Pairing of 7 active electrons in Hückel levels of a truncated icosahedron: quasi-spin bounds

Above a frozen core, the model keeps three levels (t_1u, t_1g, h_g) at ε = 0, 0.24, 1.16 (in model units), with room for 3, 3, 5 time-reversed pairs. Of the 7 electrons, one in t_1g stays unpaired (seniority 1), and its fixed energy 0.24 is left out. With p_j pairs in level j, and S₊ = Σ S_j₊ creating a pair in any state,
H = 0.48 p₂ + 2.32 p₃ − G S₊S₋, G = 0.2.
Bound the lowest energy E in this sector.

Bounds are rounded outwards (lower ones down, upper ones up), and the terms that go into them to the safe side. Gaps come from the printed numbers, unless stated otherwise.

Blocking leaves Ω = 3, 2, 5 places for 3 pairs. The levels are quasi-spins 3/2, 1, 5/2, with S_j₊S_j₋ = p_j(Ω_j − p_j + 1). The Fermi sea p = (3, 0, 0) gives E ≤ 0 − 0.2·(3·1) = −0.6. The total quasi-spin is ≤ 5, so its Casimir gives S₊S₋ ≤ 3·8 = 24 and E ≥ 0 − 0.2·24 = −4.8. The state φ that attains 24 fills each level to 3/10, and has energy (3/10)·12.56 − 4.8 ≤ −1.032.

Cooper pairs as bosons. Since p_j ≥ S_j₊S_j₋/Ω_j, Cauchy–Schwarz shows that each pair has at least the energy z, for any z < 0 with G Σ Ω_j/(2ε_j − z) ≤ 1. At z = −1.2356 that sum is 0.2·(3/1.2356 + 2/1.7156 + 5/3.5556) < 1, so E ≥ 3·(−1.2356) ≥ −3.707.

Cauchy–Schwarz. With weights w = 0.37, 0.28, 0.35 of sum 1, S₊S₋ ≤ Σ S_j₊S_j₋/w_j, so H ≥ Σ f_j(p_j) with convex f_j:
f₁ = −(0.2/0.37) p(4 − p), increments −1.622, −0.541, 0.541
f₂ = 0.48 p − (0.2/0.28) p(3 − p), increments −0.949, 0.480
f₃ = 2.32 p − (0.2/0.35) p(6 − p), increments −0.537, 0.606, 1.749, 2.891, 4.034
The 3 smallest increments end at −0.541 (next: −0.537) and give p = (2, 1, 0), so E ≥ −2.1622 − 0.9486 + 0 ≥ −3.111.

Barta. No off-diagonal element of H is positive, so E is at least the least local energy Hψ/ψ of any ψ > 0. With the amplitude Π x_j^p_j on each placement of the 3 pairs, Hψ/ψ = Σ 2ε_j p_j − G[3 + (Σ p_j/x_j)(Σ (Ω_j − p_j) x_j)]. For x = 1, 0.709, 0.347, the five lowest of the 9 fillings p and the highest are
(1, 2, 0): 0.96 − 0.2·(3 + 3.8209·3.735) ≥ −2.495
(3, 0, 0): 0 − 0.2·(3 + 3·3.153) ≥ −2.492
(0, 0, 3): 6.96 − 0.2·(3 + 8.6456·5.112) ≥ −2.480
(2, 1, 0): 0.48 − 0.2·(3 + 3.4105·3.444) ≥ −2.470
(0, 2, 1): 3.28 − 0.2·(3 + 5.7028·4.388) ≥ −2.325
(1, 0, 2): 4.64 − 0.2·(3 + 6.7637·4.459) ≥ −1.992
So E ≥ −2.495.

Two-level pieces. Write H as a sum of two pieces, each with one step of the spectrum and a share of G, so that E is at least the sum of their minima. With q pairs above level k, a piece is tridiagonal in q, for two quasi-spins that Perron–Frobenius makes maximal.
k | piece | quasi-spins | q | lowest ≥
1 | 0.48 q − 0.05 S₊S₋ | 3/2, 7/2 | 0 to 3 | −0.4545
2 | 1.84 q − 0.15 S₊S₋ | 5/2, 5/2 | 0 to 3 | −2.0209
Piece 1 has diagonal (−0.15, −0.07, 0.21, 0.69) and off-diagonal −0.05·(√21, √48, √45). Shifted by 0.4545, its pivots are 0.305, 0.212, 0.0987, 0.0046 > 0.
Piece 2 has diagonal (−1.35, −0.11, 1.73, 4.17) and off-diagonal −0.15·(√45, 8, √45). Shifted by 2.0209, its pivots are 0.671, 0.402, 0.166, 0.11 > 0.
Summing both, E ≥ −2.476.

The projected BCS state (S₁₊ + 0.73 S₂₊ + 0.31 S₃₊)³|blocked⟩/3! has a squared norm of about 8.55, the t³ coefficient of (1 + t)³ (1 + 0.5329 t)² (1 + 0.0961 t)⁵. It has ⟨p⟩ ≈ 1.75, 0.797, 0.455 and, from unrounded values, Σ 2ε_j⟨p_j⟩ ≤ 1.43865 and ⟨S₊S₋⟩ ≥ 18.70215, so E ≤ 1.43865 − 0.2·18.70215 ≤ −2.3017. Barta's least and greatest local energies Hψ/ψ for a converged ψ > 0 (9 components, 8 ms) give −2.3046 ≤ E ≤ −2.3045, with ⟨p⟩ ≈ 1.75, 0.799, 0.447. That upper bound is a gain of 1.7045 on the sea, of which this projected state misses 0.16%.

The column G = 0.2 gives the gap from each lower bound above to −2.3045, as a share of that gain. The other two use their own gains, and retuned, unrounded bounds.
method | G = 0.05 | G = 0.2 | G = 0.8 | time
Casimir | 1313% | 146% | 26% | <1 ms
bosons | 245% | 82% | 20% | 40 ms
Cauchy–Schwarz | 14% | 47% | 34% | 20 ms
Barta | 81% | 11% | 0.68% | 10 ms
two-level pieces | 178% | 10% | 0.32% | 8 ms